Bounds along a uniform stretch of CB⁹⁺

Two electrons move in the continuum around fixed nuclei: C and B are a distance R apart. In atomic units Ĥ = h₁ + h₂ + 1/r₁₂ + 30/R, with h = −∇²/2 − 6/r_C − 5/r_B, and the last term of Ĥ is the Coulomb energy among the centres. The point group is C∞v, of whose rotations about the z axis only multiples of 45° are used to sort the states. Enclose the lowest singlet and triplet at R = 0.3, 0.6 and 1.25, and the two-electron levels between those sizes.

Bounds are rounded outwards (lower ones down, upper ones up), with a²L rounded down and the tangents' coefficients up. Gaps come from the printed numbers.

Certified lower bounds on the lowest few levels of h are:

R | 1σ | 2σ | 3σ | 1π
0.3 | −36.571 | −19.225 | −11.526 | −13.469
0.6 | −27.135 | −20.682 | −9.440 | −11.381
1.25 | −22.026 | −17.359 | −9.390 | −8.545

The electrons' repulsion is positive, so filling those levels gives a lower bound, called bare. Bazley's bound restores part of the repulsion, by the Cauchy–Schwarz inequality 1/r₁₂ ≥ (Q r₁₂ Q)⁻¹ on a set Q of orbital pairs. Correlated Gaussians give the upper bound. If that lies below Bazley's bound ρ on the next level of the same symmetry (or a later one, if several are treated together), their residual, weighted by the inverse kinetic energy, gives a third lower bound (Temple and Lehmann). The lowest singlet has no node and so is totally symmetric, while for other spins the lower bounds are taken over every symmetry and Gaussians are tried in the likeliest. The leading configurations' weights are uncertified. These first tables omit the Coulomb energy among the centres, and give in brackets the gap to the upper bound as a share of the trial function's mean electron repulsion W.

R | lowest singlet found | W | bare | Bazley | ρ | best enclosure
0.3 | ¹Σ⁺ (1σ)² over 99% | 3.834 | −73.142 | −69.469 (7.2%) | −52.54 | [−69.1948138, −69.1947887] (0.00065%)
0.6 | ¹Σ⁺ (1σ)² 98% | 2.874 | −54.270 | −51.427 (8.2%) | −45.18 | [−51.190661, −51.190550] (0.0039%)
1.25 | ¹Σ⁺ (1σ)² 98% | 3.381 | −44.052 | −40.838 (11%) | −38.54 | [−40.479054, −40.478651] (0.012%)

R | lowest triplet found | W | bare | Bazley | ρ | best enclosure
0.3 | ³Σ⁺ 1σ 2σ over 99% | 2.273 | −55.796 | −53.534 (2.2%) | −46.62 | [−53.484690, −53.484420] (0.012%)
0.6 | ³Σ⁺ 1σ 2σ over 99% | 1.637 | −47.817 | −46.189 (2.0%) | −35.36 | [−46.1568026, −46.1567450] (0.0035%)
1.25 | ³Σ⁺ 1σ 2σ over 99% | 0.822 | −39.385 | −38.561 (1.9%) | −30.15 | [−38.5455591, −38.5455303] (0.0035%)

R | triplet − singlet with Bazley's bounds | with the best
0.3 | [15.6607887, 15.984580] | [15.7100987, 15.7103938]
0.6 | [5.001550, 5.2702550] | [5.0337474, 5.0339160]
1.25 | [1.917651, 2.2924697] | [1.9330919, 1.9335237]

Scaling lengths by R turns R²Ĥ into a kinetic energy plus R times a fixed potential, so for the total energy R²E is concave. At each size a, adding the centres' unrounded energy gives totals L ≤ E ≤ U. Chords of a²L bound R²E from below, and the trial function, of kinetic energy T, gives the tangent a²T + a(U − T)R from above. U is raised by 0.0001, which covers the rounding of T for R ≥ a/2.

a | singlet [L, U] | T | a²L | tangent | halfway to the next size
0.3 | [30.8051, 30.8054] | 40.6329 | 2.7724 | 3.6570 − 2.9482R | E(0.45) ∈ [5.7, 11.6]
0.6 | [−1.1907, −1.1904] | 29.5973 | −0.4287 | 10.6551 − 18.4726R | E(0.925) ∈ [−15.3, −7.5]
1.25 | [−16.4791, −16.4785] | 32.0462 | −25.7486 | 50.0722 − 60.6558R | —

a | triplet [L, U] | T | a²L | tangent | halfway to the next size
0.3 | [46.5153, 46.5157] | 43.5116 | 4.1863 | 3.9161 + 0.9013R | E(0.45) ∈ [13.7, 20.6]
0.6 | [3.8431, 3.8434] | 34.7445 | 1.3835 | 12.5081 − 18.5406R | E(0.925) ∈ [−12.5, −5.4]
1.25 | [−14.5456, −14.5454] | 30.4304 | −22.7275 | 47.5475 − 56.2197R | —